Matching powers in a factorization for a sech-type well on the line

(a) A particle on the line has H = −d²/dx² + V with V = −(9/4) sech⁴x − (1/4) sech⁶x (ħ²/2m = 1). E₀ is its lowest energy. Choose the factorization so as to cancel as much of V as possible. Does it give E₀ exactly?
(b) As in (a), with V = −(5/2) sech²x − (13/4) sech⁴x − (1/4) sech⁶x.
(c) As in (a), with V = −(15/2) sech²x − (17/4) sech⁴x − (1/4) sech⁶x.

Bounds are rounded outwards (lower ones down, upper ones up). Gaps and percentages come from the rounded numbers as printed.

(a) The ground state has no node, so work among even states. Put y = sech²x ∈ (0, 1], so that y′ = −2y tanh x, tanh²x = 1 − y and V = −9y²/4 − y³/4.

For real W(x), integrating ‖ψ′ + Wψ‖² by parts gives H = A†A + U, with A = d/dx + W and U = V + W′ − W². As A†A ≥ 0, E₀ ≥ inf U, and a number lies under U if the difference can be written with no negative term. Take W = (b + ay) tanh x, and cancel the coefficients in U of
  y³: a² − 1/4 = 0, take a = 1/2
  y²: −a² + 2ab + 3a − 9/4 = b − 1 = 0, so b = 1

With W = (1 + y/2) tanh x,
  W′ = 3y²/2 and W² = 1 − 3y²/4 − y³/4
  U = −1
is constant. A annihilates χ = exp(−∫W), and W → 1 as x → ∞, so χ is normalizable. So E₀ = −1 exactly.

For comparison: the state ψ = (sech x)^a has ⟨yⁿ⁺¹⟩/⟨yⁿ⟩ = 2(a + n)/(2a + 2n + 1), and kinetic energy a²/(2a + 1). So ⟨H⟩ = a²/(2a + 1) − 9a(a + 1)/((2a + 1)(2a + 3)) − 2a(a + 1)(a + 2)/((2a + 1)(2a + 3)(2a + 5)), which has a minimum near a = 1.23, and a = 4/3 gives E₀ ≤ 16/33 − 252/187 − 560/4301 < −0.9929. That is too high by 0.71% of the binding energy.

(b) Put y = sech²x ∈ (0, 1], so that y′ = −2y tanh x, tanh²x = 1 − y and V = −5y/2 − 13y²/4 − y³/4.

Take W = (b + ay) tanh x, and cancel the coefficients in U of
  y³: a² − 1/4 = 0, take a = 1/2
  y²: −a² + 2ab + 3a − 13/4 = b − 2 = 0, so b = 2

With W = (2 + y/2) tanh x,
  W′ = y + 3y²/2 and W² = 4 − 2y − 7y²/4 − y³/4
  U = y/2 − 4
  U + 4 = y/2 ≥ 0
so E₀ ≥ −4, though not with equality, as U isn't constant.

It pays to cancel less. For W = (19/10 + y/2) tanh x,
  W′ = 9y/10 + 3y²/2 and W² = 361/100 − 171y/100 − 33y²/20 − y³/4
  U = −361/100 + 11y/100 − y²/10
  U + 361/100 = 11y/100 − y²/10 = y(11/100 − y/10) ≥ 0
so E₀ ≥ −361/100 = −3.61.

Upper bound. The mean energy of any trial state is at least E₀. The state ψ = (sech x)^a has ⟨yⁿ⁺¹⟩/⟨yⁿ⟩ = 2(a + n)/(2a + 2n + 1), and kinetic energy a²/(2a + 1). So ⟨H⟩ = a²/(2a + 1) − 5a/(2a + 1) − 13a(a + 1)/((2a + 1)(2a + 3)) − 2a(a + 1)(a + 2)/((2a + 1)(2a + 3)(2a + 5)), which has a minimum near a = 2.21, and a = 9/4 gives E₀ ≤ 81/88 − 45/22 − 507/220 − 663/4180 = −2727/760 < −3.5881.

So −3.6100 ≤ E₀ ≤ −3.5881, a gap of 0.91% of the zero-point energy (2.41). Numerically (uncertified) E₀ ≈ −3.59097. On the same scale the lower bounds −4.0000 and −3.6100 miss it by 17% and 0.79%, and the upper by 0.12%.

(c) Put y = sech²x ∈ (0, 1], so that y′ = −2y tanh x, tanh²x = 1 − y and V = −15y/2 − 17y²/4 − y³/4.

Take W = (b + ay) tanh x, and cancel the coefficients in U of
  y³: a² − 1/4 = 0, take a = 1/2
  y²: −a² + 2ab + 3a − 17/4 = b − 3 = 0, so b = 3

With W = (3 + y/2) tanh x,
  W′ = 2y + 3y²/2 and W² = 9 − 6y − 11y²/4 − y³/4
  U = y/2 − 9
  U + 9 = y/2 ≥ 0
so E₀ ≥ −9, though not with equality, as U isn't constant.

It pays to cancel less. For W = (35/12 + y/2) tanh x,
  W′ = 23y/12 + 3y²/2 and W² = 1225/144 − 805y/144 − 8y²/3 − y³/4
  U = −1225/144 + y/144 − y²/12
  U + 103/12 = 11/144 + y/144 − y²/12 = (1 − y)(11/144 + y/12) ≥ 0
so E₀ ≥ −103/12 > −8.58334.

Upper bound. The state ψ = (sech x)^a has ⟨yⁿ⁺¹⟩/⟨yⁿ⟩ = 2(a + n)/(2a + 2n + 1), and kinetic energy a²/(2a + 1). So ⟨H⟩ = a²/(2a + 1) − 15a/(2a + 1) − 17a(a + 1)/((2a + 1)(2a + 3)) − 2a(a + 1)(a + 2)/((2a + 1)(2a + 3)(2a + 5)), which has a minimum near a = 3.28, and a = 10/3 gives E₀ ≤ 100/69 − 150/23 − 2210/667 − 832/4669 < −8.56400.

A more flexible state does better. Take ψ = (1 + y/4)φ with φ = sech³x, so that ψ′/φ = (−3 − 5y/4) tanh x. Averaging over the normalized φ², ⟨yⁿ⁺¹⟩/⟨yⁿ⟩ = 2(n + 3)/(2n + 7), so ⟨y⟩ = 6/7, ⟨y²⟩ = 16/21, ⟨y³⟩ = 160/231, ⟨y⁴⟩ = 640/1001 and ⟨y⁵⟩ = 256/429. Then
  norm = ⟨1 + y/2 + y²/16⟩ = 1 + 3/7 + 1/21 = 31/21
  kinetic = ⟨9 − 3y/2 − 95y²/16 − 25y³/16⟩ = 9 − 9/7 − 95/21 − 250/231 = 487/231
  potential = ⟨−15y/2 − 8y² − 91y³/32 − 25y⁴/64 − y⁵/64⟩ = −45/7 − 128/21 − 65/33 − 250/1001 − 4/429 = −44302/3003
and E₀ ≤ (487/231 − 44302/3003)/(31/21) = −37971/4433 < −8.56553.

So −8.58334 ≤ E₀ ≤ −8.56553, a gap of 0.52% of the zero-point energy (3.43). Numerically (uncertified) E₀ ≈ −8.565651. On the same scale the lower bounds −9.00000 and −8.58334 miss it by 13% and 0.52%, and the upper bounds −8.56400 and −8.56553 by 0.048% and 0.0035%.